Model of an ion on its second red and first blue sidebands with a Kerr term: bounds on ⟨a†a⟩

A doublet (σz = ±1, σ₊ = σ₋† = |↑⟩⟨↓|) couples to an untruncated oscillator a. In units of a's quantum,
H = a†a + 0.25σz + 0.1a†²a² + 0.3(a²σ₊ + a†²σ₋) + 0.6(a†σ₊ + aσ₋).
Enclose ⟨a†a⟩ in the lowest of the states that H connects to |0,↓⟩ (no quanta).

Bounds are rounded outwards (lower ones down, upper ones up), and pivots are rounded down. Widths come from the printed numbers.

a²σ₊ annihilates |0,↓⟩, and a†σ₊ and a†²σ₋ alternately generate |0,↓⟩, |1,↑⟩, |3,↓⟩, |4,↑⟩, |6,↓⟩, …. In this chain d(n) = ⟨n|H|n⟩ and β(n) = ⟨n−1|H|n⟩², counting sites from 0.
|3j,↓⟩: d(2j) = 3j − 0.25 + 0.1(3j)(3j−1) = 0.9j² + 2.7j − 0.25, β(2j) = 0.09(3j)(3j−1).
|3j+1,↑⟩: d(2j+1) = (3j+1) + 0.25 + 0.1(3j+1)(3j) = 0.9j² + 3.3j + 1.25, β(2j+1) = 0.36(3j+1).
Thus d = −0.25, 1.25, 3.35, 5.45, 8.75, 11.45, 15.95, 19.25, … and β = 0, 0.36, 0.54, 1.44, 2.7, 2.52, 6.48, 3.6, ….

The lowest state is a trial state for H + εa†a, whose lowest level therefore obeys E(ε) ≤ E(0) + ε⟨a†a⟩. So E(0) is needed from above, and E(±ε) from below. The state ψ = (50, −19, 4, −1) has Σψ² = 2878 and Σdψ² = −625 + 451.25 + 53.6 + 5.45 = −114.7, and the links subtract 2(950√0.36 + 76√0.54 + 4√1.44) ≥ 1261.29, so ⟨H⟩ ≤ (−114.7 − 1261.29)/2878 ≤ −0.4781. Its own value of a†a, (361 + 48 + 4)/2878 ≈ 0.144, is no bound.

For ε = 0.05, d(2j) = 0.9j² + 2.85j − 0.25 and d(2j+1) = 0.9j² + 3.45j + 1.3. For any weight q > 0, a link can lower the energy by at most qψ(n)² + (β/q)ψ(n−1)², by a completed square. So H ≥ diag R, with R(n) = d(n) − q(n) − β(n+1)/q(n+1) and q(0) = 0. The weights q(2j) = 3j and q(2j+1) = 3j+1 give
R(2j) = 0.9j² + 2.85j − 0.25 − 3j − 0.36 = 0.9j² − 0.15j − 0.61,
R(2j+1) = 0.9j² + 3.45j + 1.3 − (3j+1) − 0.09(3j+2) = 0.9j² + 0.18j + 0.12.
Beyond site 3, R(n) ≥ R(4) = 2.69 ≥ x = −0.4715, so there the pivots of H − x, eliminated inwards by p(n) = d(n) − x − β(n+1)/p(n+1), are at least q(n). From q(4) = 6, rounding down:
p(3): 6.1215 − 2.7/6 → 5.6715
p(2): 3.9715 − 1.44/5.6715 → 3.7175
p(1): 1.7715 − 0.54/3.7175 → 1.6262
p(0): 0.2215 − 0.36/1.6262 → 0.0001
All are positive, so E(0.05) ≥ −0.4715.

For ε = −0.05, d(2j) = 0.9j² + 2.55j − 0.25 and d(2j+1) = 0.9j² + 3.15j + 1.2. The same q gives R(2j) = 0.9j² − 0.45j − 0.61 and R(2j+1) = 0.9j² − 0.12j + 0.02. Beyond site 3, R(n) ≥ R(4) = 2.09 ≥ x = −0.4858, and from q(4) = 6:
p(3): 5.7358 − 2.7/6 → 5.2858
p(2): 3.6858 − 1.44/5.2858 → 3.4133
p(1): 1.6858 − 0.54/3.4133 → 1.5275
p(0): 0.2358 − 0.36/1.5275 → 0.0001
So E(−0.05) ≥ −0.4858.

Hence ⟨a†a⟩ ≥ (−0.4715 + 0.4781)/0.05 = 0.132 and ⟨a†a⟩ ≤ (−0.4781 + 0.4858)/0.05 = 0.154. With more digits in the energies, and ⟨a†a⟩ ≈ 0.143 as the scale:
last site kept | ε | lower | upper | width/⟨a†a⟩
1 | ±0.1 | −0.10 | 0.36 | 3.2
1 | ±0.01 | −2.03 | 2.29 | 30
1 | ±0.001 | −21.4 | 21.7 | 301
3 | ±0.1 | 0.133 | 0.154 | 0.15
3 | ±0.01 | 0.131 | 0.155 | 0.17
3 | ±0.001 | 0.03 | 0.25 | 1.5
7 | ±0.1 | 0.134 | 0.153 | 0.13
7 | ±0.01 | 0.1417 | 0.1437 | 0.014
7 | ±0.001 | 0.14261 | 0.14281 | 0.0014

The curvature −E″(0) ≈ 0.18 adds about 0.18|ε| to the width at small ε, while errors in the energies are divided by |ε|. From the row with last site 7 and ε = ±0.001, 0.14261 ≤ ⟨a†a⟩ ≤ 0.14281.